Closed-form bounds for a C₂₂H₁₆ hydrocarbon with four hexagons in the Hubbard model

The molecule is C₂₂H₁₆, with the SMILES C(=CC1=CC=CC=C1)C=C1C=CC2=CC=CC3=CC=CC1=C32. Its 22 carbons, numbered in that order, have one π orbital each, and the 25 bonds are 1–2–…–8, 9–10–…–22, 1–9, 3–8, 10–21, 13–22 and 17–22. The Hamiltonian is H = −t Σ hᵢⱼ + U Σ nᵢ↑nᵢ↓, where hᵢⱼ = Σσ (c†ᵢσ cⱼσ + h.c.) hops along a bond. Here t = 1 and U = 8, so energies are in units of t.

We bracket E₀, the lowest energy of this finite lattice model with 22 π electrons, from the bond graph and its spectrum. Working figures are rounded, while bounds come from interval arithmetic.

Bounds are rounded outwards (lower ones down, upper ones up), and working figures to the nearest. Gaps and percentages come from the printed bounds.

The graph is bipartite, with the 11 atoms 1, 3, 5, 7, 10, 12, 14, 16, 18, 20 and 22 on one sublattice and 11 on the other, so by Lieb's theorem the ground state has spin 0. Its adjacency matrix A has no zero eigenvalues, and the eigenvalues are ±x, where y = x² solves y¹¹ − 25y¹⁰ + 266y⁹ − … − 36 = 0. So x = 2.48436, 2.15661, 1.90893, 1.73205, 1.52286, 1.20408, 1 (three times), 0.84643 and 0.21823. Dropping the repulsion gives E₀ ≥ −2Σx ≥ −30.148.

At half filling the repulsion equals 4Σ(nᵢ − 1)². Shared equally among each atom's bonds, it leaves 25 dimers, whose lowest states are singlets at w/2 − √(w²/4 + 4), with w the mean of 8/degree over the two ends.

degrees | bonds | w | energy ≥
2 and 2 | 11 | 4 | −0.8285
2 and 3 | 10 | 10/3 | −0.9368
3 and 3 | 4 | 8/3 | −1.0704

These add up to −22.7631. Give each atom all of its repulsion and half of each hop. Its d neighbours act as one orbital with hopping √d/2, so that star's lowest energy is 2 − √(4 + d). With 16 of degree 2 and six of degree 3, E₀ ≥ −16×0.4495 − 6×0.6458 = −11.0668.

Langer and Mattis's bound splits H − 44 by spin, into two copies of Tσ + 2Σsᵢ(nᵢσ − ½), where Tσ is one spin's hopping and sᵢ = 2nᵢ,−σ − 1 = ±1 is conserved. With s the diagonal matrix of those signs, each is at least −½tr√(A² + 4 − 2(As + sA)). Changing sign on one sublattice reverses only the last term, so by concavity it can be dropped:
E₀ ≥ 44 − tr√(A² + 4) ≈ 44 − 2(3.1894 + 2.9413 + 2.7648 + 2.6458 + 2.5138 + 2.3345 + 3×2.2361 + 2.1717 + 2.0119) = −10.5630, and the certified bound is E₀ ≥ −10.563.

For upper bounds, let the two spins fill the negative levels of −A with opposite staggered potentials ±Δ. At Δ = 3.7, with ω = √(x² + Δ²), each eigenvalue ±x contributes −x²/ω to the hopping energy and Δ/ω to the total staggered moment.

x | eigenvalues | ω | x²/ω | Δ/ω
2.48436 | 2 | 4.45669 | 1.38489 | 0.83021
2.15661 | 2 | 4.28264 | 1.08600 | 0.86395
1.90893 | 2 | 4.16341 | 0.87525 | 0.88869
1.73205 | 2 | 4.08534 | 0.73433 | 0.90568
1.52286 | 2 | 4.00114 | 0.57961 | 0.92474
1.20408 | 2 | 3.89099 | 0.37261 | 0.95091
1.00000 | 6 | 3.83275 | 0.26091 | 0.96536
0.84643 | 2 | 3.79558 | 0.18876 | 0.97482
0.21823 | 2 | 3.70643 | 0.01285 | 0.99827

The hopping energy is −12.03406, and the moment per atom is m = 0.930305. Each atom's double occupancy is (1 − mᵢ²)/4, and uneven moments only lower the total, so this spin-density wave's repulsion is at most 44(1 − m²) ≈ 5.91943, and E₀ ≤ −6.114. A self-consistent unrestricted determinant reaches −6.121, with |n↑ − n↓| = 0.94 (1, 2, 4, 5, 6, 7, 8, 9, 11, 12, 14, 15, 16, 18, 19, 20) and 0.91 (3, 10, 13, 17, 21, 22) on the atoms in brackets.

A product of singlets puts the six-electron ground state on the hexagons {3, 4, 5, 6, 7, 8} and {13, 14, 15, 16, 17, 22} (at most −2.0481 each) and the two-electron one on 1–2, 9–10, 11–12, 18–19 and 20–21 (4 − √20 = −0.4721 each). The other eight bonds average to zero, so E₀ ≤ −6.456.

With the product of singlets, −10.563 ≤ E₀ ≤ −6.456, a gap of 64% of that state's binding energy from separate atoms. Redoing the closed-form constructions at other U, with Δ retuned (to 0, the free determinant, for U ≤ 1), gives:

U | E₀ ≥ | ≤ spin-density wave | ≤ product of singlets | gap to the best of these
0.5 | −27.583 | −27.397 | −23.378 | 0.68%
1 | −25.346 | −24.647 | −21.009 | 2.8%
2 | −21.627 | −19.165 | −16.999 | 13%
4 | −16.348 | −11.536 | −11.479 | 42%
16 | −5.931 | −3.107 | −3.351 | 77%